Stability against breakup of charges (−1, −1, −2, +4) of masses (1.5, 1.5, 1.5, 1)

Four point charges move in continuous three-dimensional space, with H = Σ pᵢ²/2mᵢ + Σᵢ<ⱼ qᵢqⱼ/rᵢⱼ and ħ = 1. Particles 1 to 4 have charges −1, −1, −2, +4 and masses 1.5, 1.5, 1.5, 1. E is the bottom of the spectrum, at zero total momentum, with identical particles symmetric in space. Labels such as 14 name groups of particles. Is there a bound state, and by how much?

All bounds are rounded outwards (lower ones down, upper ones up). Percentages come from the printed numbers and, except the first trial function's, are rounded down.

By the HVZ theorem the continuum starts at the lowest breakup into two fragments. A trial energy proves binding only against lower bounds on those. A fragment with no attraction counts as 0, and a pair with attraction −g/r and ν = 1/mᵢ + 1/mⱼ has −g²/(2ν). Triples are bounded below by a verified local energy (Barta) or by their pairs. Upper bounds come from Gaussians or from their own breakups. Rounded outwards:
14, 24: g = 4, ν = 5/3, energy −4.8
34: g = 8, ν = 5/3, energy −19.2
124: [−8.6648, −8.6521], at least 80% below its pair 14
134, 234: [−21.1725, −21.1290], at least 10% below its pair 34

The breakups, up to symmetry, are:
fragments | their charges | energy
134 + 2 | +1, −1 | [−21.1725, −21.1290]
12 + 34 | −2, +2 | −19.2
124 + 3 | +2, −2 | [−8.6648, −8.6521]
13 + 24 | −3, +3 | −4.8
123 + 4 | −4, +4 | 0
The lowest is 134 + 2. If the lowest breakup has oppositely charged fragments, their 1/r tail binds them. Here every breakup is of that type. So the system is bound whatever a trial function gives.

A first trial function is exp(−Σ aᵢⱼrᵢⱼ²), with a₁₄ = a₂₄ = 0.33, a₃₄ = 6.5 and the rest zero. Its kinetic energy is (3/2)Σaν ≈ (3/2)(2 × 0.33 × 5/3 + 6.5 × 5/3) ≈ 17.90. Each ⟨1/r⟩ is √(8/(πΩ)), where Ω is the pair's resistance in a network of conductances aᵢⱼ: Ω₁₂ = 6.061, Ω₁₃ = Ω₂₃ = 3.184, Ω₁₄ = Ω₂₄ = 3.030, Ω₃₄ = 0.1538. The potential energy is 0.6482 + 4 × 0.8943 − 8 × 0.9167 − 8 × 4.069 ≈ −35.66. The total, about −17.76, is 16% short of −21.1725.

Sums of such Gaussians, symmetrized and with every aᵢⱼ locally optimized as a random search adds terms, under a growing cap on their widths, give in ball arithmetic the upper bounds U. Margins are relative, and rounded down.
Gaussians | U | margin below −21.1725 | below −21.1290 (no proof) | seconds
1 | −18.60 | −12.2% | −12.0% | 0.02
3 | −21.28 | 0.507% | 0.714% | 0.07
8 | −21.91 | 3.48% | 3.69% | 0.3
20 | −22.0098 | 3.95% | 4.16% | 0.8
60 | −22.0266 | 4.03% | 4.24% | 2.3
200 | −22.0276 | 4.03% | 4.25% | 12

U first passes −21.1725 with three Gaussians. The system is bound, by at least 0.855. A separate splitting of H into triples gives E ≥ −22.297, so the binding energy is at most 1.17.

In the last trial state (⟨1/r⟩ is rounded so as to raise the energy, and ⟨r⟩ is uncertified):
pairs | qᵢqⱼ | ⟨1/r⟩ | ⟨r⟩ | ⟨r⟩ of the pair alone
12 | +1 | 0.99127 | 1.35 | –
13, 23 | +2 | 1.4804 | 0.980 | –
14, 24 | −4 | 1.6302 | 0.961 | 0.625
34 | −8 | 4.7407 | 0.318 | 0.313